4-state Potts model on the edge-decorated honeycomb lattice, with J₁, J₂ and J₃

The infinite edge-decorated honeycomb lattice has sites (2,0), (0,2) of type A and (3,0), (1,1), (0,3) of type B, repeated with periods (2,2) and (−2,4), with metric R² = x² + xy + y². Each site has one of 4 colours s, and H = Σ J δ(sᵢ, sⱼ), counting each pair once, with couplings labelled by symmetry class.

class | R² | example | pairs per site
1 | 1 | (2,0) to (1,1), A–B | 6/5
2 | 3 | (3,0) to (1,1), B–B | 6/5
3 | 4 | (2,0) to (0,2), A–A | 3/5

Bound the ground-state energy per site, E₀, for (J₁, J₂, J₃) = (−2, 1, 2), (−4, 1, 1) and (−20, 19, −16).

With spatial averages P = ⟨δ(sᵢ, sⱼ)⟩, the energy per site is E = (6/5)J₁P₁ + (6/5)J₂P₂ + (3/5)J₃P₃. An inequality that holds in every state of a small cluster can be averaged over all the cluster's symmetry images. That makes it a linear constraint on these moments in any configuration, periodic or not. Below, a, b, c, … are the values on a cluster's sites, in order, and brackets give the classes of their pairs. Each step adds a constraint that the last optimum violates, and minimizes E again. The steps were picked from a wider search, with the final certificate known.

For (−2, 1, 2), E = −(12/5)P₁ + (6/5)P₂ + (6/5)P₃. Term by term, E ≥ −12/5 at the moments (P₁, P₂, P₃) = (1, 0, 0).
On the straight row a (2,0), b (1,1), c (0,2) [ab, bc in class 1; ac in 3], weights 1, −1, 1 give ⟨Σ N²⟩ = 3 − 4P₁ + 2P₃ ≥ 1, or L₁ = 1 − 2P₁ + P₃ ≥ 0. Here N is the total weight of the sites of one colour, and 4 integers with a given sum have the least Σ N² when as equal as possible. It was −1 at the last optimum; now linear programming gives E ≥ −6/5 at (1, 0, 1).
On the triangle a (2,0), b (3,0), c (1,1) [ab, ac in 1; bc in 2], weights −1, 1, 1 give ⟨Σ N²⟩ = 3 − 4P₁ + 2P₂ ≥ 1, or L₂ = 1 − 2P₁ + P₂ ≥ 0. It was −1, but (1/2, 0, 0) still reaches −6/5.
On the centred triangle a (2,−1), b (2,0), c (3,0), d (1,1) [ab, bc, bd in 1; ac, ad, cd in 2], weights 1, −1, 1, 1 give ⟨Σ N²⟩ = 4 − 6P₁ + 6P₂ ≥ 1+1, or L₃ = 1 − 3P₁ + 3P₂ ≥ 0. It was −1/2; now E ≥ −1 at (1/2, 1/6, 0).
The certificate is E + 1 = (3/5)L₁ + (2/5)L₃ + (3/5)P₃, in which no term is negative. From above, a search of periodic cells suggests colour 1 at (2,0), (1,1), (4,1); colour 2 at (0,4), (1,4), (1,7); otherwise colour 3, with periods (2,2), (6,−6) (10-site cell). Per cell 6 of 12, 2 of 12 and 0 of 6 pairs are alike, which matches the optimum, so E₀ = −1.
Relative to the ordering energy (a uniformly random configuration’s energy minus this one’s), 1, the gap went 140%, 20%, 20%, 0, and dropping one constraint reopens it to 20% (L₁) or 20% (L₃). For general couplings the multipliers are (−3J₁ − 3J₂)/5 on L₁, 2J₂/5 on L₃ and (3J₁ + 3J₂ + 3J₃)/5 on P₃. Varying J₂ alone, the proof holds for 0 ≤ J₂ ≤ 2. Below 0 the structure is beaten by colour 1 everywhere, with moments (1, 1, 1).

For (−4, 1, 1), E = −(24/5)P₁ + (6/5)P₂ + (3/5)P₃. With L₁ to L₃, E ≥ −3 at (1, 1, 1).
The certificate is E + 3 = (3/5)L₁ + (6/5)L₂ + (6/5)(1 − P₁). Take colour 1 everywhere. Per cell 6 of 6, 6 of 6 and 3 of 3 pairs are alike, which matches the optimum, so E₀ = −3.
Relative to the ordering energy, −3/4 + 3 = 9/4, dropping one constraint reopens the gap to 27% (L₁) or 18% (L₂). As P₂ = 1 + L₂ − 2(1 − P₁), and P₂ ≤ 1 always, any configuration within ε of E₀ has 1 − (5/3)ε ≤ P₂ ≤ 1.

For (−20, 19, −16), E = −24P₁ + (114/5)P₂ − (48/5)P₃. With L₁ to L₃, E ≥ −18 at (2/3, 1/3, 1).
The certificate is E + 18 = (6/5)L₂ + (36/5)L₃ + (48/5)(1 − P₃). Take colour 1 where x − y ≡ 0 mod 6; otherwise colour 2 (5-site cell). Per cell 4 of 6, 2 of 6 and 3 of 3 pairs are alike, which matches the optimum, so E₀ = −18.
Relative to the ordering energy, −27/10 + 18 = 153/10, dropping one constraint reopens the gap to 2.6% (L₂) or 24% (L₃). In this structure (1,1) and its periodic copies can each change at no cost, and no two share a term, so the residual entropy is at least (1/5) ln 3 per site.

The searches whose results were kept took under 0.01 s, with candidate clusters and inequalities already listed.